Order of two Bloch levels at Γ in a body-centred cubic lattice with space group I4₁32

A particle in the infinite continuum has H = −∇² + V, with

V = −0.6 C₁ + 0.8 C₂
C₁ = sin(x + y) + sin(x − y) + cyclic
C₂ = sin 2x sin 2y sin 2z

Lengths are in units of a/2π and energies of (2πħ/a)²/2m, for a cube of side a. Reciprocal vectors G = (h, j, l) have integer entries with h + j + l even, and |G|² = h² + j² + l².

At Bloch vector k = (0, 0, 0), sector A is odd under (x, y, z) → (−x + π/2, −z + π/2, −y + π/2) and (x + π/2, −z + π/2, y + 3π/2). Sector B is odd under (−x, −y + π, z) and (−x + π/2, −z + π/2, −y + π/2). Bound their lowest levels, E_A and E_B, and Δ = E_B − E_A. “+ cyclic” adds the two images, under x → y → z → x, of all the terms before it in its sum.

Bounds are rounded outwards (lower ones down, upper ones up). Percentages and bounds on Δ come from the printed numbers.

Term by term V ≥ −(0.6×6 + 0.8×1) = −4.4, and subdividing the cell proves V ≥ v = −1.8.

Sector A has symmetrized waves of kinetic energy 2, 4, 4, …, of which eleven are needed.

function | kinetic energy t | mean square
f₁ = sin x cos y − cos x sin z | 2 | 1/2
f₂ = cos 2x | 4 | 1/2
f₃ = cos 2y + cos 2z | 4 | 1
f₄ = cos 2x sin y cos z | 6 | 1/8
f₅ = sin x sin 2y cos z − cos x sin y sin 2z | 6 | 1/4
f₆ = cos 2x cos 2y − cos 2x cos 2z | 8 | 1/2
f₇ = sin 3x cos y + cos 3x sin z | 10 | 1/2
f₈ = sin 3x sin 2y cos z + cos 3x sin y sin 2z | 14 | 1/4
f₉ = cos x sin 3y sin 2z + sin x sin 2y cos 3z | 14 | 1/4
f₁₀ = cos 3x sin 3y sin 2z − sin 3x sin 2y cos 3z | 22 | 1/4
f₁₁ = sin 4x sin 2y sin 2z | 24 | 1/8

C₁f₁ = −f₂ + (1/2) f₃ + f₅ − (1/2) f₆
C₂f₁ = −(1/4) f₅ − (1/4) f₈ + (1/4) f₉ − (1/4) f₁₀
Vf₁ = 0.6 f₂ − 0.3 f₃ − 0.8 f₅ + 0.3 f₆ − 0.2 f₈ + 0.2 f₉ − 0.2 f₁₀
C₁f₂ = −f₁ + 2 f₄ + f₇
C₂f₂ = (1/2) f₁₁
Vf₂ = 0.6 f₁ − 1.2 f₄ − 0.6 f₇ + 0.4 f₁₁

So f₁ has energy θ = 2, and squared couplings (after normalization) w₂ = 0.6² = 0.36, w₃ = 0.3²×2 = 0.18, w₅ = 0.8²/2 = 0.32, w₆ = 0.3² = 0.09, w₈ = 0.2²/2 = 0.02, w₉ = 0.2²/2 = 0.02 and w₁₀ = 0.2²/2 = 0.02. Orthogonal to f₁ and f₂, H ≥ t + v ≥ 4 − 1.8 = 2.2. So E = 1.462 is a lower bound if the Schur complement of H − E on f₁ and f₂ is nonnegative. Each other function lowers that by at most the product of its couplings over t + v − E, which leaves 1/2 × [[a, b], [b, c]], with
a = 0.538 − 0.18/0.738 − 0.32/2.738 − 0.09/4.738 − 0.04/10.738 − 0.02/18.738 ≥ 0.1534
c = 2.538 − 0.36/2.738 − 0.36/6.738 − 0.04/20.738 ≥ 2.3511
b = 0.6
As a > 0 and ac ≥ b², E_A ≥ 1.462. From above, f₁ + u f₂ has energy (2 + 1.2 u + 4 u²)/(1 + u²), and u = −0.28 gives E_A ≤ 1.834.

Sector B starts at t = 2, 6, 6, …, of which 14 are needed.

function | t | mean square
g₁ = cos x cos y − sin x sin z | 2 | 1/2
g₂ = cos 2x cos y sin z | 6 | 1/8
g₃ = sin x cos 2y sin z + cos x cos y cos 2z | 6 | 1/4
g₄ = cos x sin 2y cos z − sin x sin y sin 2z | 6 | 1/4
g₅ = sin 2x cos 2y + sin 2x cos 2z | 8 | 1/2
g₆ = cos 3x cos y + sin 3x sin z | 10 | 1/2
g₇ = cos 2x sin 2y sin 2z | 12 | 1/8
g₈ = sin 3x cos 2y sin z − cos 3x cos y cos 2z | 14 | 1/4
g₉ = cos 3x sin 2y cos z + sin 3x sin y sin 2z | 14 | 1/4
g₁₀ = sin x sin 3y sin 2z + cos x sin 2y cos 3z | 14 | 1/4
g₁₁ = sin 4x sin y cos z | 18 | 1/8
g₁₂ = sin 3x sin 3y sin 2z − cos 3x sin 2y cos 3z | 22 | 1/4
g₁₃ = sin 4x sin 3y cos z − sin 4x sin y cos 3z | 26 | 1/4
g₁₄ = sin 4x sin 3y cos 3z | 34 | 1/8

C₁g₁ = 2 g₂ + g₄ + (1/2) g₅
C₂g₁ = −(1/4) g₄ + (1/4) g₉ + (1/4) g₁₀ + (1/4) g₁₂
Vg₁ = −1.2 g₂ − 0.8 g₄ − 0.3 g₅ + 0.2 g₉ + 0.2 g₁₀ + 0.2 g₁₂
C₁g₂ = (1/2) g₁ − (1/2) g₃ + (1/2) g₆ + (1/2) g₇ + (1/2) g₈
C₂g₂ = (1/8) g₁₁ + (1/8) g₁₃ − (1/8) g₁₄
Vg₂ = −0.3 g₁ + 0.3 g₃ − 0.3 g₆ − 0.3 g₇ − 0.3 g₈ + 0.1 g₁₁ + 0.1 g₁₃ − 0.1 g₁₄

Here θ = 2, and w₂ = 1.2²/4 = 0.36, w₄ = 0.8²/2 = 0.32, w₅ = 0.3² = 0.09, w₉ = 0.2²/2 = 0.02, w₁₀ = 0.2²/2 = 0.02 and w₁₂ = 0.2²/2 = 0.02. Keeping g₁ and g₂, with E = 1.755 below 6 − 1.8:
a = 0.245 − 0.32/2.445 − 0.09/4.445 − 0.04/10.445 − 0.02/18.445 ≥ 0.0889
c = 1.06125 − 0.045/2.445 − 0.09/6.445 − 0.0225/8.445 − 0.045/10.445 − 0.0025/14.445 − 0.005/22.445 − 0.0025/30.445 ≥ 1.0214
b = −0.3
As a > 0 and ac ≥ b², E_B ≥ 1.755. From above, g₁ + u g₂ has energy (2 − 0.6 u + 1.5 u²)/(1 + 0.25 u²), and u = 0.29 gives E_B ≤ 1.912.

So far −0.079 ≤ Δ ≤ 0.45, which leaves the order open. Now let P project on a sector's n functions of least kinetic energy, listed above or not. Ritz's upper bound ignores the rest. Schur's lower bound keeps the couplings to them, but lowers V to −1.8 among them. Aronszajn's lowers W = V + 1.8 ≥ 0 to WP(PWP)⁻¹PW, and also bounds the second level, which Temple's inequality needs.

sector | n | Ritz (upper) | Schur | Aronszajn | Temple | (upper − best lower)/splitting | time
A | 1 | 2.00 | 1.28 | 1.42 | −3.06 | 372% | 4 ms
A | 3 | 1.76 | 1.60 | 1.62 | 1.47 | 90% | 4 ms
A | 7 | 1.6682 | 1.6577 | 1.6581 | 1.6226 | 6.5% | 4 ms
A | 17 | 1.6611 | 1.6597 | 1.6597 | 1.6496 | 0.90% | 5 ms
A | 40 | 1.659868 | 1.659855 | 1.659855 | 1.659693 | 0.0083% | 9 ms
A | 96 | 1.65985607 | 1.65985604 | 1.65985603 | 1.65985547 | 1.9×10⁻⁵% | 26 ms
B | 1 | 2.00 | 1.70 | 1.74 | 1.62 | 167% | 4 ms
B | 4 | 1.837 | 1.808 | 1.809 | 1.786 | 18% | 4 ms
B | 9 | 1.8209 | 1.8150 | 1.8151 | 1.8012 | 3.7% | 5 ms
B | 20 | 1.8168 | 1.8157 | 1.8157 | 1.8113 | 0.71% | 6 ms
B | 44 | 1.815831 | 1.815810 | 1.815810 | 1.815652 | 0.013% | 11 ms
B | 107 | 1.81581139 | 1.81581137 | 1.81581136 | 1.81581122 | 1.3×10⁻⁵% | 34 ms

Hence 0.15595530 ≤ Δ ≤ 0.15595535, and A is lower. Among all the levels at this k (uncertified), E_A is shared by bands 5 and 6 and E_B is shared by bands 7 to 9.

First-order perturbation theory gives Δ = 0, missing the splitting. Second order gives 2 − 0.54/2 − 0.32/4 − 0.09/6 − 0.04/12 − 0.02/20 ≈ 1.6307 for A, which is provably too low, by about 19% of |Δ|. For B it gives 2 − 0.68/4 − 0.09/6 − 0.04/12 − 0.02/20 ≈ 1.8107, which is provably too low, by about 3.3% of |Δ|.

Against E_B ≈ 1.815811, at n = 9 the Ritz value, 1.820892, is 0.005081 too high and the Schur bound, 1.815044, is 0.000767 too low. The omitted part of the state has mean kinetic energy 15 and mean potential −0.1 (uncertified), where the bound assumes −1.8. Giving every omitted function the least of their kinetic energies, 14, makes the Schur bound 1.814204, which multiplies its error by 2.1. Using the floor −4.4 instead makes the Schur bound 1.813266, which multiplies its error by 3.3.